Ground state of 7 particles with the Coulomb repulsion 1/r on a sphere under gravity

7 identical classical particles lie on the sphere ρ² + z² = 1, each with the energy U = 2(1 + z) (ρ is the distance from the z axis). Each of the 21 pairs adds v = 1/r, with r the straight-line distance. Enclose the lowest energy E₀ over all configurations.

Bounds, including the cost of any other n, are rounded outwards (lower ones down, upper ones up). Gaps come from the printed bounds.

The tangent in r² at r = 1.53 gives v ≥ 0.98039 − 0.13961r² (rounded outwards). All points lie in a ball of squared radius 1, so Σ_pairs r² ≤ 49, while U ≥ 0, and E₀ ≥ 13.7.

The best of 600 numerical descents (point group Cs), with its particles grouped by place on the meridian, and with distances and energies from the unrounded positions:
particles | ρ | z | azimuths φ (°) | nearest r | ΣU | Σv within
5 | 0.85 to 0.98 | −0.53 to −0.22 | 0 67 135 214 281 | 0.93 to 1.03 | 6.56799 | 7.31190
2 | 0.409 | −0.913 | 161 334 | 0.816 | 0.34940 | 1.22555
Pairs between rows add 9.05263. The total, verified and rounded up, gives E₀ ≤ 24.5075.

Let K(x, x′) = Σ_m K_m(s, s′) cos m(φ − φ′), s being the place on the meridian. If each K_m is a positive semidefinite form in a few functions of s, then Σ_ij K, with i = j included, is a sum of squares. Subtracting it and sharing the one-body terms among the pairs gives E₀ ≥ 21 min [v − 2K(x, x′) + W(x) + W(x′)] with W = [U − K(x, x)]/6. With functions adapted to the trial configuration above, a semidefinite program picks K at sampled positions, and the minimum is then bounded rigorously on small cells that cover all positions. Its dual, the relaxed optimum, is a pair distribution that no configuration need have. The table gives its (uncertified) particle count and mean z in zones cut midway between the rows above. Gaps are relative to 7a|v′(a)| = 7.53, with a = 0.930 the median nearest distance.
functions for m = 0, 1, … | relaxed optimum | lower bound | gap | seconds
3 1 | 6.97 at −0.57, 0.03 at −0.86 | 22.75 | 23% | 5.0
4 2 1 | 4.42 at −0.37, 2.58 at −0.84 | 23.945 | 7.5% | 4.2
6 4 2 1 1 | 5.19 at −0.39, 1.81 at −0.87 | 24.375 | 1.8% | 4.9
8 6 4 3 2 1 1 | 5.1 at −0.36, 1.9 at −0.91 | 24.4938 | 0.18% | 6.5
10 8 7 6 5 3 3 2 1 | 5.03 at −0.35, 1.97 at −0.91 | 24.5001 | 0.098% | 12

Of the best kernel's gap of 0.0074 (with shares from unrounded values), 28% is the trial's Σ_ij K, led by m = 1 (12%) and m = 2 (6%). Passing from sampled positions to whole cells loses 30%, and the rest is pairs above the minimum.

The number n of particles with z > cos(25π/32) ≈ −0.773 is 5 in the trial and 5.03 in the best kernel's relaxed optimum. Once n is fixed, pairs with two, one or no particles there can have separate minima. For n = 5 a new kernel gives 10 × 1.1665481 + 10 × 1.1667586 + 1 × 1.1673725 ≥ 24.5004. One more kernel is made for n = 0 to 4 together and one for n = 6 to 7 together (34 s in all), and each n takes the best bound from any kernel, the earlier ones included:
n | E, at least
0 to 2 | 24.6119
3 | 24.5754
4 | 24.5287
5 | 24.5004
6 | 24.5159
7 | 24.5324
Every ground state thus has n = 5, and any other n costs at least 0.0084 more. In all, 24.5004 ≤ E₀ ≤ 24.5075, a gap of 0.094% against the tangent's 144%.